Diamagnetism and the Landau bound combined

(a) A particle in the plane has H = Π² + V, where Π = p − A and ħ = 2m = 1. The field curl A is B = 2r², and V = r²/2. Enclose its lowest energy E₀ over all angular momenta.
(b) As in (a), with B = 6r².
(c) As in (a), with B = 8r².

Bounds are rounded outwards (lower ones down, upper ones up). Gaps and percentages come from the rounded numbers as printed.

(a) As [Π₁, Π₂] = iB, Π² − B is a square. By the diamagnetic inequality also Π² ≥ div W − W² for any radial field W, with div W = W′ + W/r. Mixing them in shares θ and 1 − θ gives H ≥ U = V + θB + (1 − θ)(div W − W²).

θ = 1 has U = 5r²/2, and so E₀ ≥ 0.

θ = 0 with W = 7r/10 has
  U = r²/2 + (7/5 − 49r²/100) = r²/100 + 7/5
  U − 7/5 = r²/100 ≥ 0
so E₀ ≥ 7/5 = 1.4.

θ = 1/3 with W = 13r/10 has
  U = r²/2 + (1/3)·2r² + (2/3)(13/5 − 169r²/100) = r²/25 + 26/15
  U − 26/15 = r²/25 ≥ 0
so E₀ ≥ 26/15 > 1.73.

Upper bound. Take A azimuthal, of size r³/2. Radial states see the potential r⁶/4 + r²/2. Take ψ = (1 + r²)φ with φ = e^(−5r²/4), so that ψ′/φ = −5r³/2 − r/2. Averaging over the normalized φ², ⟨rⁿ⁺²⟩/⟨rⁿ⟩ = (n + 2)/5, so ⟨r²⟩ = 2/5, ⟨r⁴⟩ = 8/25, ⟨r⁶⟩ = 48/125, ⟨r⁸⟩ = 384/625 and ⟨r¹⁰⟩ = 768/625. Then
  norm = ⟨r⁴ + 2r² + 1⟩ = 8/25 + 4/5 + 1 = 53/25
  kinetic = ⟨25r⁶/4 + 5r⁴/2 + r²/4⟩ = 12/5 + 4/5 + 1/10 = 33/10
  potential = ⟨r¹⁰/4 + r⁸/2 + 3r⁶/4 + r⁴ + r²/2⟩ = 192/625 + 192/625 + 36/125 + 8/25 + 1/5 = 889/625
and E₀ ≤ (33/10 + 889/625)/(53/25) = 5903/2650 < 2.23.

So 1.73 ≤ E₀ ≤ 2.23, a gap of 27% of ⟨Π²⟩ (1.86). Numerically (uncertified) E₀ ≈ 2.208. On the same scale the lower bounds 0.00, 1.40 and 1.73 miss it by 119%, 43% and 26%, and the upper by 1.2%.

(b) θ = 1 has U = 13r²/2, and so E₀ ≥ 0.

θ = 0 with W = 2r/3 has
  U = r²/2 + (4/3 − 4r²/9) = r²/18 + 4/3
  U − 4/3 = r²/18 ≥ 0
so E₀ ≥ 4/3 > 1.333.

θ = 1/2 with W = 13r/5 has
  U = r²/2 + (1/2)·6r² + (1/2)(26/5 − 169r²/25) = 3r²/25 + 13/5
  U − 13/5 = 3r²/25 ≥ 0
so E₀ ≥ 13/5 = 2.6.

Upper bound. Take A azimuthal, of size 3r³/2. Radial states see the potential 9r⁶/4 + r²/2. Take ψ = (1 + 3r²/2)φ with φ = e^(−2r²), so that ψ′/φ = −6r³ − r. Averaging over the normalized φ², ⟨rⁿ⁺²⟩/⟨rⁿ⟩ = (n + 2)/8, so ⟨r²⟩ = 1/4, ⟨r⁴⟩ = 1/8, ⟨r⁶⟩ = 3/32, ⟨r⁸⟩ = 3/32 and ⟨r¹⁰⟩ = 15/128. Then
  norm = ⟨9r⁴/4 + 3r² + 1⟩ = 9/32 + 3/4 + 1 = 65/32
  kinetic = ⟨36r⁶ + 12r⁴ + r²⟩ = 27/8 + 3/2 + 1/4 = 41/8
  potential = ⟨81r¹⁰/16 + 27r⁸/4 + 27r⁶/8 + 3r⁴/2 + r²/2⟩ = 1215/2048 + 81/128 + 81/256 + 3/16 + 1/8 = 3799/2048
and E₀ ≤ (41/8 + 3799/2048)/(65/32) = 2859/832 < 3.437.

So 2.600 ≤ E₀ ≤ 3.437, a gap of 26% of ⟨Π²⟩ (3.20). Numerically (uncertified) E₀ ≈ 3.4110. On the same scale the lower bounds 0.000, 1.333 and 2.600 miss it by 107%, 65% and 25%, and the upper by 0.81%.

(c) θ = 1 has U = 17r²/2, and so E₀ ≥ 0.

θ = 0 with W = 2r/3 has
  U = r²/2 + (4/3 − 4r²/9) = r²/18 + 4/3
  U − 4/3 = r²/18 ≥ 0
so E₀ ≥ 4/3 > 1.33.

θ = 1/2 with W = 3r has
  U = r²/2 + (1/2)·8r² + (1/2)(6 − 9r²) = 3
so E₀ ≥ 3.

Upper bound. Take A azimuthal, of size 2r³. Radial states see the potential 4r⁶ + r²/2. Take ψ = (1 + 3r²/2)φ with φ = e^(−9r²/4), so that ψ′/φ = −27r³/4 − 3r/2. Averaging over the normalized φ², ⟨rⁿ⁺²⟩/⟨rⁿ⟩ = (n + 2)/9, so ⟨r²⟩ = 2/9, ⟨r⁴⟩ = 8/81, ⟨r⁶⟩ = 16/243, ⟨r⁸⟩ = 128/2187 and ⟨r¹⁰⟩ = 1280/19683. Then
  norm = ⟨9r⁴/4 + 3r² + 1⟩ = 2/9 + 2/3 + 1 = 17/9
  kinetic = ⟨729r⁶/16 + 81r⁴/4 + 9r²/4⟩ = 3 + 2 + 1/2 = 11/2
  potential = ⟨9r¹⁰ + 12r⁸ + 41r⁶/8 + 3r⁴/2 + r²/2⟩ = 1280/2187 + 512/729 + 82/243 + 4/27 + 1/9 = 4121/2187
and E₀ ≤ (11/2 + 4121/2187)/(17/9) = 32299/8262 < 3.91.

So 3.00 ≤ E₀ ≤ 3.91, a gap of 25% of ⟨Π²⟩ (3.69). Numerically (uncertified) E₀ ≈ 3.877. On the same scale the lower bounds 0.00, 1.33 and 3.00 miss it by 105%, 69% and 24%, and the upper by 0.89%.